Raising a lower bound a few Pauli strings at a time: 6 electrons in 4 orbitals of alanine with its C4–O6 bond stretched to 2.65 Å

Alanine (C₃H₇NO₂, SMILES CC(N)C(=O)O, with its heavy atoms numbered from the left), with its C4–O6 bond stretched from 1.34 to 2.65 Å. Bond lengths in Å: C4–O5 1.20. We keep 6 electrons in 4 localized RHF/6-31G orbitals, and freeze the other 42. Filled in the mean field: 1 = π(C4–O5), 2 = p(O6), 3 = σ(C4–O6). Empty: 4 = σ*(O5–C4–O6).

With 3 up and 3 down electrons there are 16 determinants, which fit in 4 qubits. Qubits 1 and 2 say which orbital has no up electron, as 00, 10, 01 or 11 for orbitals 1 to 4, and qubits 3 and 4 say which has no down electron. In Pauli strings, with rounded coefficients in millihartree and without its constant or any very small terms, H is defined as the average of this sum and its image under the exchange of qubits 1 ↔ 3 and 2 ↔ 4:
93 X1 + 197 Z1 − 25 X2 + 247 Z2 − 29 X1X2 − 94 X1Z2 + 29 Y1Y2 − 25 Z1X2 − 144 Z1Z2 + 36 X1X3 − 30 X1Z3 + 33 Z1Z3 + 23 X1X4 + 12 X1Z4 + 12 Z1Z4 + 7 X2X4 + 12 X2Z4 + 31 Z2Z4 − 39 X1X2Z3 − 71 X1Z2X3 + 30 X1Z2Z3 − 3 X1X2X4 − 44 X1X2Z4 − 20 X1Z2X4 − 11 X1Z2Z4 + 3 Y1Y2X3 + 20 Z1X2X3 − 111 Z1Z2X3 + 39 Y1Y2Z3 + 19 Y1Y2X4 + 44 Y1Y2Z4 + 107 Z1Z2Z3 + 4 Z1X2X4 + 12 Z1X2Z4 − 22 Z1Z2X4 + 15 Z1Z2Z4 + 33 X1X2X3X4 + 2 X1X2X3Z4 − 37 Y1Y2X3X4 − 19 X1X2Z3X4 − 54 X1X2Z3Z4 + 36 X1Z2X3Z4 + 2 Y1Y2X3Z4 − 23 X1Z2Z3X4 + 111 X1Z2Z3Z4 + 32 Y1Y2Y3Y4 + 3 Y1Y2Z3X4 + 54 Y1Y2Z3Z4 + 7 Z1X2Z3X4 − 22 Z1X2Z3Z4 + 131 Z1Z2Z3Z4

E₀ is the lowest eigenvalue of this H. Its energy is linear in the moments, the expectation values of Pauli strings. As H is real, we can take the state to be real, so that strings with an odd number of Y's have moment zero. We also average the state over the exchange, so that a string and its image have the same moment. Minimizing ⟨H⟩ over all values of the moments that meet a chosen set of necessary conditions is a semidefinite program, and gives a lower bound (the moment or sum-of-squares hierarchy, or bootstrap).

The conditions that we impose are:
- Box bounds: every moment is within ±1.
- The square O†O has ⟨O†O⟩ ≥ 0 for every real combination O of the operators in a chosen basis, so that their moment matrix ⟨A†B⟩ is positive semidefinite. The basis can hold 1 and any string on one or two qubits, times i if it has an odd number of Y's. Products follow from X² = Y² = Z² = 1, XY = iZ, YZ = iX and ZX = iY. A moment enters the program when it first appears in H or in a condition, so a larger basis can bring new unknowns. So we test a candidate on the known part of its matrix, leaving out the operators whose products with it are new moments.

This H is small enough to diagonalize, so we do that first. To make a trial state, we take the main kets of the exact lowest state, and optimize and round their amplitudes. This trial state, which we don't normalize, gives an upper bound. Its kets give the qubits in order, with Z = 1 on 0 and Z = −1 on 1.
ψ = 50|1111⟩ − 12|0101⟩ − 4|0000⟩ + 4|1101⟩ + 4|0111⟩
Its energy is U ≈ −544.100, and its correlation energy, counted from its first ket, is 41. By the gap we mean U minus the lower bound, and by a gain or loss a rise or fall of the lower bound. We also use E₀ to judge our progress and decide when to stop.

We start with these operators in the basis:
Basis: 1
The bound is then −2259.

At each step we look for single operators or small groups that would rule out the current minimizer, and shortlist them, mainly by cheap estimates that use ψ. We try each candidate by solving again, and keep the one that raises the bound most per operator. Those that we show or work through are picked afterwards: the winner, and a sample that favours large gains and violations. Choices are made before rounding, and ties or very near ties are broken arbitrarily. Gains, losses and computed bounds follow from the rounded gaps, so a very small gain or loss shows as zero. Moments, matrix entries, weights and other diagnostics are each rounded from unrounded values, so they can disagree in the last digits, or show as zero when small. Numbers are computed in floating point unless they are called proved. Proved bounds are rounded outwards, and the windows between them come from the printed numbers, as do percentages. By the minimizer we mean the optimal moments, taken near their analytic centre if they aren't unique.

Step 1. The gap is 1715. We try 22 candidates, and show 6.
The off-diagonal moments that lower the minimizer's energy most, relative to ψ, are ⟨X1Z2⟩ = 1 (−0.11 in ψ; coefficient −94 in ⟨H⟩, counting every term with this moment), ⟨X1⟩ = −1 (0.11 in ψ; coefficient 93 in ⟨H⟩), ⟨Z1Z2X3⟩ = 1 (0.18 in ψ; coefficient −111 in ⟨H⟩) and ⟨X1Z2Z3Z4⟩ = −1 (−0.18 in ψ; coefficient 111 in ⟨H⟩).
Gains from some candidates: X1, X2 and X1Z4 → 82; X1 and Z3Z4 → 166; X2, Y1Y2 and Z1X2 → 132; X3, X4 and Z2X3 → 82; X1Z2 and Z3Z4 → 167; Z1Z2 and Z3Z4 → 124.
A larger group can help where its members can't. So when progress is slow, we may also add many of a block's operators at once, and repeatedly drop those that the certificate needs least. Of the groups along the way that are small enough for one step (never over 14) and keep over 15% of the gain that the pruning starts with, we take the one that gains most per operator. Blocks that lack fewer than four operators are left out. A dash means that the operators added gain too little to be worth pruning, or that pruning left no such group. The pruning starts from only 40 of the missing operators.
missing operators | gain from all | group left by pruning | its gain | per operator
66 | 1715 | X1, Z1, Z1Z2, X3Z4, Z3Z4 | 666 | 133
We keep X1, Z1, Z1Z2, X3Z4 and Z3Z4.

The dual solution is a certificate: it writes ⟨H⟩ as the bound plus nonnegative terms, such as weighted squares. A term's slack is its value in ψ, so the slacks add up to the gap and show where the bound, or ψ, falls short. In a tight certificate, an operator's square can therefore have a large weight only if the operator nearly annihilates ψ. A certificate's split into squares isn't unique, so squares that we quote in different places can come from different splits. In tables, O combines the new operators, and perhaps some already in the basis, so that its square has a negative average at the minimizer.

Step 2. The gap is 1049. We try 51 candidates, and show 9.
Off the diagonal, the energy is lowered most by ⟨X1Z2Z3Z4⟩ = −0.70 (−0.18 in ψ; coefficient 111 in ⟨H⟩), ⟨X1X2Z3Z4⟩ = 1 (0.00 in ψ; coefficient −54 in ⟨H⟩) and ⟨Y1Y2Z3Z4⟩ = −1 (0.00 in ψ; coefficient 54 in ⟨H⟩).
The minimizer has ⟨Z2Z4⟩ = −1 (1.00 in ψ), ⟨Z1⟩ = −0.97 and ⟨Z1Z2Z4⟩ = −1. For O = Z1 + Z2Z4 + 1,
⟨O†O⟩ = 3 + 2⟨Z1Z2Z4⟩ + 2⟨Z1⟩ + 2⟨Z2Z4⟩ = 3.00 − 2.00 − 1.94 − 2.00 = −2.94, against 1.5 in ψ.
Adding Z2Z4 would constrain ⟨Z2Z4⟩, ⟨Z1Z4⟩, ⟨X1Z4⟩, ⟨X1Z2Z4⟩ and ⟨Z1Z2Z4⟩, whose box-bound terms have slack 62 + 23 + 11 + 10 + 2 = 108. It gains 55.
Other candidates:
add | O | ⟨O†O⟩ | in ψ | gain
X2 | Z1 − X2 + 1 | −2.9 | 1.3 | 60
Z3 | Z1 + Z3 + 1 | −2.9 | 1.5 | 106
Z3, Z4, X1X2 | Z1 − X1X2 + 0.9 Z3 + 0.8 Z4 + 1.2 | −9.3 | 3.5 | 334
Z3, X1X2, Y3Y4 | X1X2 − 0.8 Z3 − 0.8 Y3Y4 − 1 | −5.1 | 1.7 | 326
iX1Y2 | Z1 − 0.7 iX1Y2 + 0.7 | −0.78 | 0.76 | 28
Z1Z4 | Z1 + Z1Z4 + 1 | −2.8 | 1.0 | 130
iZ2Y4 | iZ2Y4 − 0.9 X3Z4 + 0.9 Z3Z4 − 0.7 Z1Z2 | −2.3 | 1.6 | 35
Y3Y4 | Z1 + Y3Y4 + 1 | −2.9 | 1.3 | 99
We keep Z1Z4. To see why Z1Z4 and Z1 go together, note that Z1Z4|1111⟩ = −Z1|1111⟩. So this ket of ψ is annihilated by Z1Z4 + Z1. Its square averages to 0.024 in ψ, against 1.0 for Z1Z4 alone. The new certificate has Z1Z4 in the square of Z1 + 0.76 Z1Z4 + 0.38 Z3Z4 − 0.34 X3Z4 + …, with weight 58, and its cross terms with Z1Z4 supply all of the coefficient −30 of ⟨X1Z3⟩ in ⟨H⟩.

Step 3. The gap is 919. We try 50 candidates, and show 8.
The minimizer has ⟨X1Z2X4⟩ = 1 (0.00 in ψ; coefficient −20 in ⟨H⟩) and ⟨Z1Z2X4⟩ = 1 (0.00 in ψ; coefficient −22 in ⟨H⟩). For O = iX2Y3 + 0.7 X3Z4 − 0.7 Z3Z4,
⟨O†O⟩ = 1.98 − 1.4⟨Z1Z2X4⟩ − 1.4⟨X1Z2X4⟩ = 1.98 − 1.40 − 1.40 = −0.82, against 2.0 in ψ.
Adding iX2Y3 would bring in the new moment ⟨Z1Y2Y3⟩, and constrain ⟨Z1Z2X4⟩ and ⟨X1Z2X4⟩, whose box-bound terms have slack 22 + 20 = 42. It gains 32.
Other candidates:
add | O | ⟨O†O⟩ | in ψ | gain
X2 | Z1 − X2 + 1 | −3.0 | 1.3 | 85
Z2, X3X4, Y3Y4 | Z2 + Z3Z4 − 0.7 X3X4 + 0.7 Y3Y4 | −4.1 | 2.1 | 351
Y1Y2 | Y1Y2 + 0.9 Z1Z2 + 0.9 X3Z4 | −2.1 | 2.3 | 91
Z1X2 | Z1 − Z1X2 + 1 | −3.0 | 1.3 | 89
X1Z4 | X1Z4 − 0.9 Z3Z4 + 0.7 X1 + 0.8 | −2.9 | 0.33 | 58
Z2Z3 | Z3Z4 − 0.7 X1 + 0.7 Z2Z3 − 0.9 | −0.46 | 1.2 | 17
Y3Y4 | Z1 + Y3Y4 + 1 | −3.0 | 1.3 | 102
We keep Z2, X3X4 and Y3Y4. Note that Z2|1111⟩ = −Z1Z2|1111⟩. So this ket of ψ is annihilated by Z2 + Z1Z2. Its square averages to 0.26 in ψ, against 1.0 for Z2 alone. The new certificate has Z2 in the square of Z1Z2 + 0.87 Z2 + 0.33 Z1 + 0.24 Y3Y4 + …, with weight 103, and its cross terms with Z2 supply all of the coefficient 44 of ⟨Y1Y2Z4⟩ in ⟨H⟩.

Step 4. The gap is 568. We try 50 candidates, and show 9.
Terms with most slack, taking at most one from each block: the square of Z1Z2 + 0.7 Z3Z4 + 0.5 Z1 − 0.54 + … with weight 135 has 101; 37(1 − ⟨Y1Y2X3X4⟩) has 32.
Off the diagonal, the energy is lowered most by ⟨Z1Z2X3⟩ = 0.66 (0.18 in ψ; coefficient −111 in ⟨H⟩), ⟨X1Z2Z3Z4⟩ = −0.59 (−0.18 in ψ; coefficient 111 in ⟨H⟩), ⟨Y1Y2Z3Z4⟩ = −0.70 (0.00 in ψ; coefficient 54 in ⟨H⟩) and ⟨Y1Y2X3X4⟩ = 1 (0.15 in ψ; coefficient −37 in ⟨H⟩).
The minimizer has ⟨X1X2⟩ = 0.19 (0.00 in ψ; coefficient −29 in ⟨H⟩), ⟨X1X2Z3⟩ = 0.14 (0.00 in ψ; coefficient −39 in ⟨H⟩) and ⟨Z1⟩ = −0.94 (−0.87 in ψ). For O = X3X4 − 0.9 Z1 − 0.8 iY3X4 − 1,
⟨O†O⟩ = 3.45 − 1.8⟨X1X2Z3⟩ + 3.4⟨Z1⟩ − 2⟨X1X2⟩ = 3.45 − 0.25 − 3.20 − 0.38 = −0.38, against 0.49 in ψ.
Adding iY3X4 gains 22.
Other candidates:
add | O | ⟨O†O⟩ | in ψ | gain
X2 | X2 − 0.8 X3Z4 + 0.7 Z1Z4 + 0.7 Y3Y4 | −3.1 | 2.8 | 74
X2, X3, Z1X2 | X2 + X3 + Z1X2 − X3X4 | −7.9 | 2.3 | 248
X3 | X3 − 0.7 X3X4 + 0.6 X1 + 0.6 Z2 | −2.1 | 1.5 | 74
X4 | X4 + 0.7 X1 − 0.7 | −0.90 | 1.9 | 33
Z1X2 | Z1X2 − 0.8 X3Z4 + 0.7 Z1Z4 + 0.7 Y3Y4 | −3.1 | 2.8 | 85
iX1Y3 | iX1Y3 − X3X4 + 0.7 X3Z4 − 0.7 Y3Y4 | −1.4 | 1.5 | 26
Z2Z3 | Z2 + 0.7 Z1Z2 + 0.7 Z2Z3 | −0.57 | 0.50 | 24
Z2Z4 | Z2Z4 + X3Z4 − 0.8 Z1Z4 | −1.5 | 1.3 | 21
We keep Z1X2.

Step 5. The gap is 483. We try 50 candidates, and show 7.
The minimizer has ⟨X1Z3⟩ = 0.63 (−0.18 in ψ; coefficient −30 in ⟨H⟩), ⟨X1Z2Z3Z4⟩ = −0.57 (−0.18 in ψ; coefficient 111 in ⟨H⟩), ⟨Z1Z2⟩ = 0.67 and ⟨Z2Z4⟩ = 0.18. For O = X3Z4 + 0.6 iY3 + 0.6 Z1Z2 − 0.6 Z1Z4,
⟨O†O⟩ = 2.08 − 1.2⟨Z1Z2⟩ + 1.2⟨X1Z2Z3Z4⟩ − 1.2⟨X1Z3⟩ − 0.72⟨Z2Z4⟩ = 2.08 − 0.80 − 0.68 − 0.76 − 0.13 = −0.29, against 0.30 in ψ.
Adding iY3 gains 19.
Other candidates:
add | O | ⟨O†O⟩ | in ψ | gain
X2 | X2 − 0.8 X3Z4 + 0.7 Z1Z4 + 0.6 Y3Y4 | −2.9 | 2.7 | 83
iX1Y3 | iX1Y3 − X3X4 − 0.7 Y3Y4 + 0.6 X3Z4 | −1.2 | 1.4 | 23
iY1X3 | Z1 + 0.7 iY1X3 + 0.7 | −0.68 | 0.16 | 31
X1X4 | Z2 − X1X4 − 0.7 X3X4 + 0.6 Z1Z2 | −1.9 | 1.2 | 60
X2X3 | Z1 + X2X3 + 1 | −2.8 | 1.3 | 55
iY2X3 | Z2 + Z1Z2 + iY2X3 | −2.8 | 1.3 | 47
We keep X2. Note that X2|1111⟩ = −Z1X2|1111⟩. So this ket of ψ is annihilated by X2 + Z1X2. Its square averages to 0.26 in ψ, against 1.0 for X2 alone. The new certificate has X2 in the square of X2 + 0.87 Z1X2 + 0.84 Z2 − 0.3 X3Z4 + …, with weight 33, and its cross terms with X2 supply all of the coefficient −20 of ⟨X1Z2X4⟩ in ⟨H⟩.

Step 6. The gap is 400. We try 50 candidates, and show 9.
(a) The minimizer has ⟨X1X4⟩ = −1 (0.00 in ψ; coefficient 23 in ⟨H⟩), ⟨Z1X2X3⟩ = −1 (0.00 in ψ; coefficient 20 in ⟨H⟩) and ⟨Z1⟩ = −0.88. For O = X2 + X3 + Z1X2,
⟨O†O⟩ = 3 + 2⟨X1X4⟩ + 2⟨Z1⟩ + 2⟨Z1X2X3⟩ = 3.00 − 2.00 − 1.76 − 2.00 = −2.76, against 1.3 in ψ.
Adding X3 would constrain ⟨X1X4⟩, ⟨X1X3⟩, ⟨Z1X2X3⟩ and ⟨X1Z4⟩, whose box-bound terms have slack 23 + 20 + 20 + 11 = 74. It gains 80.
(b) For O = X2 + Z1X2 + Z1X3,
⟨O†O⟩ = 3 + 2⟨Z1⟩ + 2⟨Z1X2X3⟩ + 2⟨X1X4⟩ = 3.00 − 1.76 − 2.00 − 2.00 = −2.76, against 1.3 in ψ.
Adding Z1X3 would bring in the new moment ⟨Z1X4⟩, and constrain ⟨X1X4⟩, ⟨Z1X2X3⟩ and ⟨X1Z4⟩, whose box-bound terms have slack 23 + 20 + 11 = 54. It gains 65.
Gains from other candidates: X3, Z1X3 and Z3X4 → 109; iX1Y2 → 7; X1X3, iX1Y3 and X2X4 → 117; iZ1Y3 → 6; iY1X4 → 18; Y1Y4 → 18; X2X4 → 22.
We keep X3. The new certificate has X3 in the square of Z1 − 0.99 X1 + 0.76 Z3Z4 − 0.7 X3 − 0.55 Z1X2 + …, with weight 26, and its cross terms with X3 supply all of the coefficient 20 of ⟨Z1X2X3⟩ in ⟨H⟩.

Step 7. The gap is 320. We try 50 candidates, and show 8.
(a) The minimizer has ⟨X1X2X3Z4⟩ = −1 (0.00 in ψ; coefficient 2 in ⟨H⟩), ⟨Y1Y2X3Z4⟩ = −1 (0.00 in ψ; coefficient 2 in ⟨H⟩) and ⟨Z1Z2⟩ = 0.85. For O = X1Z2 + X3X4 + Y3Y4,
⟨O†O⟩ = 3 + 2⟨X1X2X3Z4⟩ + 2⟨Y1Y2X3Z4⟩ − 2⟨Z1Z2⟩ = 3.00 − 2.00 − 2.00 − 1.70 = −2.70, against 1.2 in ψ.
Adding X1Z2 would constrain ⟨X1Z2X3Z4⟩, ⟨X1X2X3Z4⟩ and ⟨Y1Y2X3Z4⟩, whose box-bound terms have slack 20 + 2 + 2 = 24. It gains 20.
(b) The minimizer has ⟨X1X3⟩ = −0.84 (−0.43 in ψ; coefficient 36 in ⟨H⟩), ⟨Z1Z2X3⟩ = 0.50 (0.18 in ψ; coefficient −111 in ⟨H⟩) and ⟨X1⟩ = 0.24. For O = X3 + 0.8 X1 + 0.7 iY3Z4 − 0.4 Z3Z4,
⟨O†O⟩ = 2.29 + 1.6⟨X1X3⟩ − 1.4⟨Z1Z2⟩ − 0.64⟨Z1Z2X3⟩ − 0.56⟨X1⟩ = 2.29 − 1.34 − 1.19 − 0.32 − 0.13 = −0.69, against 0.18 in ψ.
Adding iY3Z4 gains 56.
Gains from other candidates: iY4 → 7; X1X2 → 48; iX1Y3 → 3; Z1X3 → 17; iX3Y4 → 39; iY3X4 → 38.
We keep iY3Z4. Note that iY3Z4|1111⟩ = X3Z4|1111⟩. So this ket of ψ is annihilated by iY3Z4 − X3Z4. Its square averages to 0.26 in ψ, against 1.0 for iY3Z4 alone. The new certificate has iY3Z4 in the square of Z1Z2 + 0.84 X3Z4 − 0.72 iY3Z4 − 1.02 + …, with weight 62.

Step 8. The gap is 263.6. We try 50 candidates, and show 10.
Off the diagonal, the energy is lowered most by ⟨Y1Y2X3X4⟩ = 1 (0.15 in ψ; coefficient −37 in ⟨H⟩), ⟨Y1Y2Z3Z4⟩ = −0.53 (0.00 in ψ; coefficient 54 in ⟨H⟩) and ⟨X1X2X3X4⟩ = −1 (−0.15 in ψ; coefficient 33 in ⟨H⟩).
add | O | ⟨O†O⟩ | in ψ | gain
Z3 | Z1 + Z3 + Z1Z4 + Z3Z4 | −1.4 | 0.10 | 22.6
X1X2 | X1X2 + 0.8 X3Z4 − 0.8 Y3Y4 | −1.4 | 2.0 | 37.6
X1Z2 | X1Z2 + 0.9 X3X4 + 0.9 Y3Y4 | −1.9 | 1.2 | 26.3
Y1Y2 | Y1Y2 + 0.9 X3Z4 + 0.6 X3 − 0.6 X3X4 | −1.7 | 1.3 | 46.2
X1X3 | X3X4 − 0.8 Z2 − 0.8 Z1Z2 − 0.6 Z1X2 + 0.6 X1X3 | −0.28 | 1.5 | 7.6
X1X3, X2X4, X2Z4 | X1X3 + 0.9 X2X4 + 0.6 X2Z4 + 0.8 | −2.5 | 1.9 | 46.8
iZ1Y3 | X3Z4 + 0.7 X3 − 0.5 iZ1Y3 − 0.3 Z1X2 − 0.3 Y3Y4 | −0.12 | 0.26 | 1.9
X1X4 | X3X4 − 0.7 Z1X2 + 0.7 Y3Y4 + 0.4 X1X4 | −0.17 | 0.56 | 4.5
X2X3 | X3X4 + 0.7 X2X3 + 0.5 Y3Y4 − 0.4 Z1X2 | −0.52 | 1.2 | 5.4
iX3Y4 | X3X4 − 0.6 Z1Z2 − 0.6 iX3Y4 − 0.5 Z2 − 0.5 Z1X2 | −0.41 | 0.52 | 34.7
We keep Y1Y2. The new certificate has Y1Y2 in the square of Z1Z2 + 0.92 Z2 + 0.86 Y1Y2 − 0.79 X3X4 + …, with weight 27, and its cross terms with Y1Y2 supply all of the coefficient −37 of ⟨Y1Y2X3X4⟩ in ⟨H⟩.

Step 9. The gap is 217.4. We try 50 candidates, and show 11.
Terms with most slack: the square of Z1Z2 + 0.75 Z1 + 0.62 Z2 + 0.53 Y1Y2 + … with weight 64 has 79; 33(1 + ⟨X1X2X3X4⟩) has 28.
(a) The minimizer has ⟨Y1Y2Y3Y4⟩ = −0.74 (−0.15 in ψ; coefficient 32 in ⟨H⟩), ⟨Y1Y2X3X4⟩ = 0.74 (0.15 in ψ; coefficient −37 in ⟨H⟩), ⟨Z1Z2⟩ = 0.54 (0.88 in ψ), ⟨Z1⟩ = −0.77 and ⟨Z2⟩ = −0.68. For O = Y1Y2 + iX3Y4 + 0.9 Y3Y4 − 0.8 X3X4,
⟨O†O⟩ = 3.45 + 1.8⟨Y1Y2Y3Y4⟩ − 1.6⟨Y1Y2X3X4⟩ + 1.8⟨Z1⟩ + 1.6⟨Z2⟩ + 1.44⟨Z1Z2⟩ = 3.45 − 1.33 − 1.18 − 1.39 − 1.09 + 0.78 = −0.76, against 1.1 in ψ.
Adding iX3Y4 gains 41.0.
(b) For O = X3X4 − 0.7 Y1Y2 − 0.7 iY3X4,
⟨O†O⟩ = 1.98 − 1.4⟨Y1Y2X3X4⟩ + 1.4⟨Z1⟩ = 1.980 − 1.036 − 1.078 = −0.134, against 0.56 in ψ.
Adding iY3X4 gains 38.3.
Gains from other candidates: iY1 → 6.2; iY3 → 4.2; X4 → 13.4; X1Z4 → 3.8; iY2X3 → 1.4; X2X4 → 17.3; iY2X4 → 10.2; iY2Z4 → 1.2; iZ2Y4 → 2.0.
We keep iX3Y4. Note that iX3Y4|1111⟩ = −Y3Y4|1111⟩. So this ket of ψ is annihilated by iX3Y4 + Y3Y4. Its square averages to 0.26 in ψ, against 1.0 for iX3Y4 alone. The new certificate has iX3Y4 in the square of iX3Y4 + 0.75 Y3Y4 − 0.66 X3X4 + 0.56 Z2 + …, with weight 54.

Step 10. The gap is 176.4. We try 50 candidates, and show 13.
(a) The minimizer has ⟨X1X2Z3X4⟩ = 0.55 (−0.01 in ψ; coefficient −19 in ⟨H⟩), ⟨Y1Y2Z3X4⟩ = 0.39 (0.01 in ψ; coefficient 3 in ⟨H⟩), ⟨Z2⟩ = −0.59 and ⟨Z1Z2⟩ = 0.47. For O = Z1X2 − 0.8 X3X4 − 0.7 Y3Y4 − 0.6 iZ1Y2,
⟨O†O⟩ = 2.49 − 1.6⟨X1X2Z3X4⟩ − 1.4⟨Y1Y2Z3X4⟩ + 1.2⟨Z2⟩ − 1.12⟨Z1Z2⟩ = 2.490 − 0.880 − 0.546 − 0.708 − 0.526 = −0.170, against 0.32 in ψ.
Adding iZ1Y2 would bring in the new moments ⟨X1Y2Z3Y4⟩ and ⟨Y1Z2Z3Y4⟩. It gains 4.5.
(b) The minimizer has ⟨X1X2X3Z4⟩ = −1 (0.00 in ψ; coefficient 2 in ⟨H⟩) and ⟨X1Z2X3Z4⟩ = −1 (−0.43 in ψ; coefficient 36 in ⟨H⟩). For O = X1Z2 + 0.7 X3X4 + 0.7 X3Z4,
⟨O†O⟩ = 1.98 + 1.4⟨X1X2X3Z4⟩ + 1.4⟨X1Z2X3Z4⟩ = 1.98 − 1.40 − 1.40 = −0.82, against 1.4 in ψ.
Adding X1Z2 gains 31.0.
Gains from other candidates: Z3 → 18.0; Z3, Z1Z3 and X2X4 → 43.7; X4 → 11.9; Z4 → 18.0; X1X2 → 26.2; iX1Y2 → 1.3; iZ1Y3 → 2.0; X2X4 → 18.5; iZ2Y4 → 1.2; iY3X4 → 15.5; Z3X4 → 11.5.
We keep X1Z2.

Step 11. The gap is 145.4. We try 50 candidates, and show 11.
(a) The minimizer has ⟨Z1Z3⟩ = −0.17 (0.98 in ψ), ⟨Z1Z4⟩ = 0.20 (0.88 in ψ), ⟨Z1⟩ = −0.78, ⟨Z2⟩ = −0.66 and ⟨Z1Z2Z3⟩ = −0.44. For O = Z4 + Z1Z4 + 0.9 Z3Z4 + 0.6 Z1,
⟨O†O⟩ = 3.17 + 3.8⟨Z1⟩ + 1.2⟨Z1Z4⟩ + 1.8⟨Z1Z3⟩ + 1.2⟨Z2⟩ + 1.08⟨Z1Z2Z3⟩ = 3.17 − 2.96 + 0.24 − 0.31 − 0.79 − 0.48 = −1.13, against 0.45 in ψ.
Adding Z4 gains 21.4.
(b) The minimizer has ⟨X2X4⟩ = −1 (0.04 in ψ; coefficient 7 in ⟨H⟩) and ⟨Z1X2X4⟩ = −1 (0.04 in ψ; coefficient 4 in ⟨H⟩). For O = X4 + 0.9 X2 + 0.9 Z1X2,
⟨O†O⟩ = 2.62 + 1.8⟨X2X4⟩ + 1.8⟨Z1X2X4⟩ + 1.62⟨Z1⟩ = 2.62 − 1.80 − 1.80 − 1.26 = −2.24, against 1.3 in ψ.
Adding X4 would bring in the new moment ⟨Z1X4⟩. It gains 12.0.
Gains from other candidates: iY1 → 9.5; X4 and Z3X4 → 19.9; X1X2 → 24.6; Z1X3 → 4.3; iY1X4 → 1.7; Z1X4 and X2Z3 → 24.0; X2X3 → 8.1; X2Z3 → 10.4; X2X4 → 18.5.
We keep X1X2. The new certificate has X1X2 in the square of iX3Y4 − 0.84 X3X4 + 0.57 Z1Z2 − 0.43 X1X2 + …, with weight 46, and its cross terms with X1X2 supply all of the coefficient 33 of ⟨X1X2X3X4⟩ in ⟨H⟩.

If a square averages to −v at the minimizer, forcing it up to zero should raise the bound by about kv²/2, where k is its stiffness. A new operator often gains more than that, since it allows other squares too. One extra solve gives the stiffness of every square: 1/k = gᵀ(∇²Φ)⁻¹g, where g is the gradient of that average with respect to the independent moments, and Φ = −μ Σ log det is the interior-point solver's barrier, summed over the blocks and scalar inequalities, at the central path's point with μ = gap/200. These estimates can be a poor guide, so we leave them out at steps where box bounds account for much of the gap.

Step 12. The gap is 120.8. We try 50 candidates, and show 8.
Terms with most slack: the square of Z1Z2 + 0.82 Z3Z4 + 0.8 Z1 − 0.61 + … with weight 81 has 54.
Off the diagonal, the energy is lowered most by ⟨X1⟩ = −0.20 (0.11 in ψ; coefficient 93 in ⟨H⟩), ⟨X1X2X3X4⟩ = −0.48 (−0.15 in ψ; coefficient 33 in ⟨H⟩), ⟨X1Z2⟩ = −0.01 (−0.11 in ψ; coefficient −94 in ⟨H⟩) and ⟨X1X2Z4⟩ = 0.22 (0.00 in ψ; coefficient −44 in ⟨H⟩).
add | lowest eigenvector of the enlarged matrix | eigenvalue −v | eigenvector's square in ψ | k | kv²/2 | gain
iY3 | 0.5 X3 − 0.4 iY3 − 0.3 Z3Z4 + 0.5 + … | −0.10 | 0.063 | 1100 | 5.5 | 9.5
Z3 | 0.6 Z1 + 0.5 Z3 + 0.3 Z3Z4 + 0.3 Z1Z4 + … | −0.52 | 0.053 | 210 | 28 | 17.0
X4 | 0.6 X4 + 0.5 X2 + 0.5 Z1X2 + 0.2 Y1Y2 + … | −1.0 | 0.49 | 57 | 29 | 12.8
Z4 | 0.6 Z4 + 0.5 Z1Z4 + 0.4 Z1 + 0.3 Z3Z4 + … | −0.54 | 0.10 | 280 | 41 | 19.8
iX1Y3 | 0.4 Z3Z4 − 0.4 X3 − 0.3 iX1Y3 − 0.6 + … | −0.063 | 0.13 | 640 | 1.3 | 2.2
Z2X3 | 0.6 X3 + 0.5 Z2X3 + 0.3 Z2 + 0.4 + … | −0.25 | 0.063 | 48 | 1.5 | 4.7
X2X4 | 0.6 X2X4 + 0.5 Z1 + 0.2 iY3Z4 + 0.5 + … | −1.0 | 0.47 | 55 | 28 | 15.6
iZ2Y4 | 0.6 X3Z4 − 0.5 iY3Z4 − 0.3 Z3Z4 − 0.2 iZ2Y4 + … | −0.049 | 0.21 | 380 | 0.5 | 0.9
We keep Z4. The new certificate has Z4 in the square of Z4 + 0.72 Z1 + 0.68 Z1Z4 + 0.28 Z1X2 + …, with weight 19, and its cross terms with Z4 supply 11 of the coefficient 12 of ⟨Z1X2Z4⟩ in ⟨H⟩.

Steps 13 to 27, showing only what we keep:
step | gap | add | O | ⟨O†O⟩ | in ψ | gain
13 | 101.0 | iY3X4 | X3X4 − 0.9 iX3Y4 − 0.9 iY3X4 − 0.9 Y3Y4 + 0.5 X1X2 − 0.4 Y1Y2 | −0.34 | 0.35 | 17.7
14 | 83.3 | X2X4 | X2X4 + 0.9 Z1 + 0.9 | −2.2 | 1.3 | 14.9
15 | 68.4 | Z3X4 | Z1X2 + 0.8 Z3X4 + 0.7 X2 | −0.69 | 1.0 | 9.0
16 | 59.4 | X1X3 | X1X3 − 0.9 Z2 − 0.9 Z4 − 0.9 Z1Z2 − 0.9 Z3Z4 | −0.48 | 0.25 | 9.2
17 | 50.2 | Z2X3 | Z2 + X3 + Z2X3 + 1 | −0.40 | 0.048 | 12.6
18 | 37.6 | iY1 | Z1 + X1Z2 + 0.8 iY1 + 0.8 Z3Z4 + 0.7 Z1Z2 + 0.5 X3Z4 | −0.13 | 0.16 | 5.9
19 | 31.7 | iY1X3 | iY1X3 − 0.8 Z1Z2 − 0.8 Z3Z4 − 0.5 X1X3 − 0.3 X2X4 + 0.8 | −0.22 | 0.24 | 5.2
20 | 26.49 | Z2Z4 | Z1 − Z2Z4 − 0.9 Z2 + 0.7 Z1Z4 + 0.4 Z3Z4 | −0.61 | 0.008 | 2.82
21 | 23.67 | Z3 | Z1 + 0.9 Z3 + 0.8 Z1Z2 + 0.8 Z3Z4 + 0.5 Z1Z4 + 0.3 X2X4 | −0.088 | 0.27 | 3.32
22 | 20.35 | Z2Z3 | (no short one found with round coefficients and a sizeable violation) | – | – | 2.53
23 | 17.82 | Z1Z3 | Z1Z3 + 0.7 X1X3 − 0.7 Z1Z4 − 0.7 Z2Z3 + 0.5 Z2Z4 + 0.3 X2X4 | −0.26 | 0.067 | 3.38
24 | 14.44 | Z1X3 | Z1X3 − Z1Z4 − Z2X3 + Z2Z4 + 0.3 X1X3 + 0.2 X1 | −0.13 | 0.013 | 3.90
25 | 10.54 | iY2X4 | X2X4 + 0.9 Z1Z3 − 0.9 iY2X4 − 0.7 Z2Z3 + 0.6 X1X3 | −0.19 | 0.018 | 2.90
26 | 7.64 | X2Z4 | Z1X3 − Z2X3 − 0.9 X2Z4 − 0.8 X2 + 0.5 X1 − 0.2 iY1X3 | −0.069 | 0.039 | 1.83
27 | 5.81 | iZ2Y3 | (no short one found with round coefficients and a sizeable violation) | – | – | 1.35

With 33 operators added, the bound is −548.56 and the gap is 4.46. We stop here to keep the program small.

Putting every allowed operator into the basis would leave a gap of 0.496.

To see which of the first 18 choices still matter, we take each out of the final basis in turn:
operators | gain when added | loss if removed now
X1, Z1, Z1Z2, X3Z4, Z3Z4 | 666 | 126.1
Z1Z4 | 130 | 3.36
Z2, X3X4, Y3Y4 | 351 | 66.6
Z1X2 | 85 | 0.60
X2 | 83 | 3.83
X3 | 80 | 0.09
iY3Z4 | 56 | 0.89
Y1Y2 | 46.2 | 26.1
iX3Y4 | 41.0 | 9.67
X1Z2 | 31.0 | 0.52
X1X2 | 24.6 | 0.83
Z4 | 19.8 | 1.01
iY3X4 | 17.7 | 11.64
X2X4 | 14.9 | 7.00
Z3X4 | 9.0 | 0.01
X1X3 | 9.2 | 5.09
Z2X3 | 12.6 | 2.29
iY1 | 5.9 | 0.91

The sum-of-squares certificate for the conditions that we chose, rounded to rational numbers and verified in exact arithmetic, proves E₀ ≥ −548.56. These are some of its main squares:
weight | operator | slack
48 | Y3Y4 + 0.95 iY3X4 − 0.75 X3X4 + 0.74 iX3Y4 + … | 2.52
31 | Z2Z4 + 0.78 Z1X3 − 0.76 Z1Z4 − 0.72 Z2X3 + … | 0.37
18 | X1X3 + 0.63 iY3Z4 + 0.56 X2X4 − 0.55 Z3Z4 + … | 0.71
10 | iY2X4 − 0.92 X2X4 − 0.72 Z1Z3 + 0.64 X3X4 + … | 0.42
4.4 | Z1 + 0.87 Z3Z4 − 0.78 X2 + 0.77 Z1X3 + … | 0.34
1.9 | iX3Y4 − 0.98 X3X4 − 0.93 X1Z2 − 0.74 X3Z4 + … | 0.10

With the trial state, we have proved −548.56 ≤ E₀ ≤ −544.09, a window of 4.47, or 11% of ψ's correlation energy. Our earlier diagonalization gave E₀ ≈ −544.60, so the lower bound is off by 3.96 and the upper by 0.51.